Critical couplings of the finite-range well 1 + 8r⁶, from Birman–Schwinger traces

In the continuum in three dimensions, H = −∇² − g v(r) (ħ = 1, mass ½), with v(r) = 1 + 8r⁶ for r < 1 and v = 0 beyond. Bound states with ℓ = 3 appear at couplings g₁ < g₂ < …. Bound the first two from the sums Tₙ = Σⱼ gⱼ⁻ⁿ, then repeat for ℓ = 4 and for ℓ = 5.

Bounds are rounded outwards (lower ones down, upper ones up). Percentages come from the printed numbers.

At zero energy the radial function is r³f, with f″ + 8f′/r = −g v f and f(0) = 1. It joins 1/r⁴ at r = 1 when the Jost function D(g) = f(1) + f′(1)/7 vanishes. In f = Σ(−g)ⁿfₙ, with f₀ = 1, the step from v fₙ to fₙ₊₁ turns r^p into r^(p+2)/((p + 2)(p + 9)). With D = Σ(−g)ⁿdₙ, so that dₙ₊₁ = ∫₀¹ r v fₙ dr/7:

v f₀ = 1 + 8r⁶
f₁ = r²/18 + r⁸/15
d₁ = 1/14 + 1/7 = 3/14 ≈ 0.2142857
v f₁ = r²/18 + 23r⁸/45 + 8r¹⁴/15
f₂ = r⁴/792 + 23r¹⁰/7650 + r¹⁶/690
d₂ = 1/504 + 23/3150 + 1/210 = 59/4200 ≈ 0.01404762
v f₂ = r⁴/792 + 1103r¹⁰/84150 + 4487r¹⁶/175950 + 4r²²/345
f₃ = r⁶/61776 + 1103r¹²/19186200 + 4487r¹⁸/79177500 + r²⁴/64170
d₃ = 1/33264 + 1103/7068600 + 641/3167100 + 1/14490 = 446287/975466800 ≈ 0.0004575112
d₄ ≈ 9.020180×10⁻⁶, d₅ ≈ 1.199735×10⁻⁷, d₆ ≈ 1.153156×10⁻⁹

Decimals are shown rounded, and later steps use unrounded values. D is the determinant Π(1 − g/gⱼ) of a positive kernel, so T₁ = d₁, T₂ = d₁T₁ − 2d₂, and so on by Newton's identities:

T₂ = 9/196 − 59/2100 = 131/7350 ≈ 0.01782313
T₃ = 131/34300 − 59/19600 + 446287/325155600 = 434477/199157805 ≈ 0.002181572
T₄ ≈ 0.0004674796 − 0.0002503725 + 0.00009803812 − 0.00003608072 ≈ 0.0002790645
T₅ ≈ 0.00003597490, T₆ ≈ 4.644831×10⁻⁶

Positivity means Tₙ^(−1/n) < g₁ < Tₙ₋₁/Tₙ. By Bonferroni's inequalities, the first zero of D cut off at order n is a lower bound for odd n and an upper one for even n. A validated node count gives 7.741887 < g₁ < 7.741888, and brackets give each printed bound's relative error, from the middle of that interval.

n | Tₙ^(−1/n) | Tₙ₋₁/Tₙ | zero at order n
1 | 4.66 (40%) | none | 4.66 (40%)
2 | 7.49 (3.3%) | 12.03 (55%) | none
3 | 7.710 (0.41%) | 8.17 (5.5%) | 7.37 (4.8%)
4 | 7.7370 (0.063%) | 7.818 (0.98%) | 7.792 (0.65%)
5 | 7.74105 (0.011%) | 7.758 (0.21%) | 7.7382 (0.048%)
6 | 7.74173 (0.0020%) | 7.7452 (0.043%) | 7.74210 (0.0027%)

Four traces also define a 2×2 Ritz problem, (T₁ − gT₂)(T₃ − gT₄) = (T₂ − gT₃)², or g² − 97.49383g + 698.2853 = 0. Its roots G₁ ≈ 7.7838 and G₂ ≈ 89.710 give g₁ ≤ 7.784, 1.8 times closer than T₃/T₄, and g₂ ≤ 89.8. Taking G₂⁻⁴ ≈ 1.54×10⁻⁸ out of T₄ raises that trace's bound from 7.73702 to g₁ ≥ 7.73712, which removes 2.1% of its error. Taking G₁⁻² ≈ 0.016505 out of T₂ gives g₂ ≥ 27.5, which is 22% below the node count's g₂ ≈ 35.066.

For ℓ = 4, the divisor is (p + 2)(p + 11) and D = f(1) + f′(1)/9:
v f₀ = 1 + 8r⁶
f₁ = r²/22 + r⁸/17
d₁ = 1/18 + 1/9 = 1/6 ≈ 0.1666667
v f₁ = r²/22 + 79r⁸/187 + 8r¹⁴/17
f₂ = r⁴/1144 + 79r¹⁰/35530 + r¹⁶/850
d₂ = 1/792 + 79/16830 + 1/306 = 69/7480 ≈ 0.009224599
v f₂ = r⁴/1144 + 387r¹⁰/41990 + 3369r¹⁶/177650 + 4r²²/425
f₃ = r⁶/102960 + 43r¹²/1175720 + 1123r¹⁸/28779300 + r²⁴/84150
d₃ = 1/61776 + 43/503880 + 1123/9593100 + 1/22950 = 6883/26254800 ≈ 0.0002621616
d₄ ≈ 4.599031×10⁻⁶
T₂ = 1/36 − 69/3740 = 157/16830 ≈ 0.009328580
T₃ = 157/100980 − 23/14960 + 6883/8751600 = 1319/1640925 ≈ 0.0008038149
T₄ ≈ 0.00013396915 − 0.00008605241 + 0.00004369360 − 0.00001839612 ≈ 0.00007321422
Then g² − 127.5941g + 1273.434 = 0, so 10.810 ≤ g₁ ≤ 10.914 and, from T₂, 32.7 ≤ g₂ ≤ 116.7.

For ℓ = 5, the divisor is (p + 2)(p + 13) and D = f(1) + f′(1)/11:
v f₀ = 1 + 8r⁶
f₁ = r²/26 + r⁸/19
d₁ = 1/22 + 1/11 = 3/22 ≈ 0.1363636
v f₁ = r²/26 + 89r⁸/247 + 8r¹⁴/19
f₂ = r⁴/1560 + 89r¹⁰/51870 + r¹⁶/1026
d₂ = 1/1144 + 89/27170 + 1/418 = 711/108680 ≈ 0.006542142
d₃ = 61133/369729360, d₄ ≈ 2.619848×10⁻⁶
T₂ = 9/484 − 711/54340 = 1647/298870 ≈ 0.005510757
T₃ = 4941/6575140 − 2133/2390960 + 61133/123243120 = 66247/186405219 ≈ 0.0003553924
T₄ ≈ 0.000048462601 − 0.000036052156 + 0.000022547082 − 0.000010479392 ≈ 0.00002447814
Then g² − 160.6007g + 2106.594 = 0, so 14.217 ≤ g₁ ≤ 14.41 and, from T₂, 37.9 ≤ g₂ ≤ 146.2.

In these two cases node counts give g₁ ≈ 10.823 and 14.241, and g₂ ≈ 42.653 and 50.425, so g₂/g₁ goes from 4.53 to 3.94 and 3.54. Bargmann's 1/T₁ now falls short of g₁ by 45% and 49%, and T₂^(−1/2) by 4.3% and 5.4%. Since 14.41 < 27.5, the first ℓ = 5 level binds before the second ℓ = 3 level.